When does the tail 1/r^(7/2) outside a hard core first bind in two dimensions, |m| = 1? Pointwise and averaged bounds

Take H = −∇² − g v(r) (ħ = 1, mass ½) in the continuum in two dimensions, with v(r) = 1/r^(7/2) outside a hard core at r = 1, where the wavefunction vanishes. Bound states with |m| = 1 appear at g = g₁, g₂, …. Write the radial function at zero energy as f/r, and bound g₁ by iterating from f₀ = 1. Compare the start 1 − 1/r, and the case of |m| = 2.

Bounds are rounded outwards (lower ones down, upper ones up), and Temple's parameter ρ is rounded down. Errors and gaps come from the printed numbers.

Let h = Gf be the bounded solution of −h″ + h′/r = v f with h(1) = 0. G has a positive kernel and eigenvalues 1/gⱼ, so g₁ lies between the extremes of f/Gf for any positive f (Collatz–Wielandt). Put fₙ₊₁ = Gfₙ.

v f₀ = 1/r^(7/2)
f₁ = 4/21 − 4/(21r^(3/2))
f₀/f₁ has its minimum 1/(4/21) = 21/4 = 5.25 at r = ∞, and diverges at r = 1.
v f₁ = 4/(21r^(7/2)) − 4/(21r⁵)
f₂ = 52/2205 − 16/(441r^(3/2)) + 4/(315r³)
f₁/f₂ has its minimum (4/21)/(52/2205) = 105/13 ≈ 8.0769 at r = ∞, and has its maximum, from the slopes, (2/7)/(4/245) = 35/2 = 17.5 at r = 1.
v f₂ = 52/(2205r^(7/2)) − 16/(441r⁵) + 4/(315r^(13/2))
f₃ = 4528/1805895 − 208/(46305r^(3/2)) + 16/(6615r³) − 16/(36855r^(9/2))
f₂/f₃ has its minimum (52/2205)/(4528/1805895) = 10647/1132 ≈ 9.4055 at r = ∞, and has its maximum, from the slopes, (4/245)/(32/22295) = 91/8 = 11.375 at r = 1. Then f₄ is found in the same way, but not written out.

G is symmetric, so aᵢ₊ⱼ = ∫₁^∞ v fᵢ fⱼ dr/r depends only on i + j, and each aₖ/aₖ₊₁ is a Rayleigh quotient above g₁.
a₀ = 2/7 ≈ 0.2857143
a₁ = 8/147 − 4/105 = 4/245 ≈ 0.01632653, a₀/a₁ = 35/2 = 17.5
a₂ = 104/15435 − 16/2205 + 8/4095 = 32/22295 ≈ 0.001435299, a₁/a₂ = 91/8 = 11.375
a₃ = 9056/12641265 − 208/231525 + 32/85995 − 2/36855 = 106/780325 ≈ 0.0001358408, a₂/a₃ = 560/53 ≈ 10.56604
a₄ = 95482/1327332825 − 18112/189618975 + 32/694575 − 8/773955 + 2/2100735 = 272/20756645 ≈ 0.00001310424, a₃/a₄ = 7049/680 ≈ 10.36618

Temple's inequality needs a number ρ ≤ g₂. Here Tr G = ∫₁^∞ r v (1 − 1/r²) dr/2 = 4/21 ≈ 0.19048, so g₁ ≤ a₁/a₂ ≤ 11.38 gives g₂ ≥ 1/(4/21 − 1/11.38) ≥ 9.74, which is no use, being below g₁. Likewise Tr G² = 8/735 ≈ 0.010884 gives g₂ ≥ 17.7. With ρ = 17.7, g₁ ≥ (ρaₖ₊₁ − aₖ)/(ρaₖ₊₂ − aₖ₊₁) if the numerator is positive, and k = 0 gives about 0.00326531/0.00907827. The row for fₙ gives the extremes of fₙ₋₁/fₙ, and then Temple's lower and Rayleigh's upper bound from the unrounded moments up to a₂ₙ, each pair with its relative gap.

iterate | least ratio | greatest | gap/g₁ | Temple | Rayleigh | gap/g₁
f₁ | 5.2 | none | open | 0.3 | 11.4 | 108%
f₂ | 8.0 | 17.5 | 92% | 10.08 | 10.367 | 2.8%
f₃ | 9.40 | 11.4 | 19% | 10.265 | 10.2902 | 0.25%
f₄ | 9.95 | 10.57 | 6.0% | 10.2800 | 10.28257 | 0.025%

A validated node count gives 10.281677 < g₁ < 10.281678, and g₂ ≈ 31.56. Measured from the middle of that interval, the last step divided the least ratio's error by 2.7 and Rayleigh's by 9.5. Knowing g₂ ≥ 31.5 would raise Temple's bound at f₂ to 10.268, and cut its error from 2.0% to 0.13%.

Starting instead from f₀ = 1 − 1/r:
v f₀ = 1/r^(7/2) − 1/r^(9/2)
f₁ = 32/315 − 4/(21r^(3/2)) + 4/(45r^(5/2))
f₀/f₁ has an interior minimum just above 9.28 at r ≈ 5.0, and has its maximum, from the slopes, 1/(4/63) = 63/4 = 15.75 at r = 1.
v f₁ = 32/(315r^(7/2)) − 4/(21r⁵) + 4/(45r⁶)
f₂ = 137/13230 − 128/(6615r^(3/2)) + 4/(315r³) − 1/(270r⁴)
f₁/f₂ has an interior minimum just above 9.81 at r ≈ 201, and has its maximum, from the slopes, (4/63)/(38/6615) = 210/19 ≈ 11.053 at r = 1.
a₀ = 2/7 − 4/9 + 2/11 = 16/693 ≈ 0.02308802
a₁ = 64/2205 − 64/2835 − 4/105 + 44/945 − 4/315 = 44/19845 ≈ 0.002217183, a₀/a₁ = 1260/121 ≈ 10.41322
a₂ = 137/46305 − 137/59535 − 128/33075 + 64/19845 + 8/4095 − 31/14175 + 1/2295 = 98944/460503225 ≈ 0.0002148606, a₁/a₂ = 255255/24736 ≈ 10.31917
So a₁/a₂ gives g₁ ≤ 10.320, an error of 0.37% instead of 11%, and f₁/f₂ lies between 9.81 and 11.06, a gap of 12% instead of 92%.

For |m| = 2, the radial function is f/r², −h″ + 3h′/r = v f with h(1) = 0, and aᵢ₊ⱼ = ∫₁^∞ v fᵢ fⱼ dr/r³. From f₀ = 1:
v f₀ = 1/r^(7/2)
f₁ = 4/33 − 4/(33r^(3/2))
f₀/f₁ has its minimum 1/(4/33) = 33/4 = 8.25 at r = ∞, and diverges at r = 1.
v f₁ = 4/(33r^(7/2)) − 4/(33r⁵)
f₂ = 68/7623 − 16/(1089r^(3/2)) + 4/(693r³)
f₁/f₂ has its minimum (4/33)/(68/7623) = 231/17 ≈ 13.588 at r = ∞, and has its maximum, from the slopes, (2/11)/(4/847) = 77/2 = 38.5 at r = 1.
a₀ = 2/11 ≈ 0.1818182
a₁ = 8/363 − 4/231 = 4/847 ≈ 0.004722550, a₀/a₁ = 77/2 = 38.5
a₂ = 136/83853 − 16/7623 + 8/11781 = 32/158389 ≈ 0.0002020342, a₁/a₂ = 187/8 = 23.375
a₃ = 1952/20160657 − 272/1760913 + 32/388773 − 8/530145 = 584/60979765 ≈ 9.576947×10⁻⁶, a₂/a₃ = 1540/73 ≈ 21.09589
a₄ = 854584/162998911845 − 3904/423373797 + 32/5282739 − 32/17494785 + 8/36580005 = 7232/15427880545 ≈ 4.687617×10⁻⁷, a₃/a₄ = 18469/904 ≈ 20.43031
Tr G³ = 64/475167 ≈ 0.00013469 and g₁ ≤ a₁/a₂ ≤ 23.38 allow ρ = 26. Temple's quotient at f₂ is about 0.0000469664/(2.61086×10⁻⁶), so the moments give 17.9 ≤ g₁ ≤ 20.44, while f₁/f₂ lies between 13.5 and 38.5. These gaps are 13% and 125% of the node count's g₁ ≈ 20.05.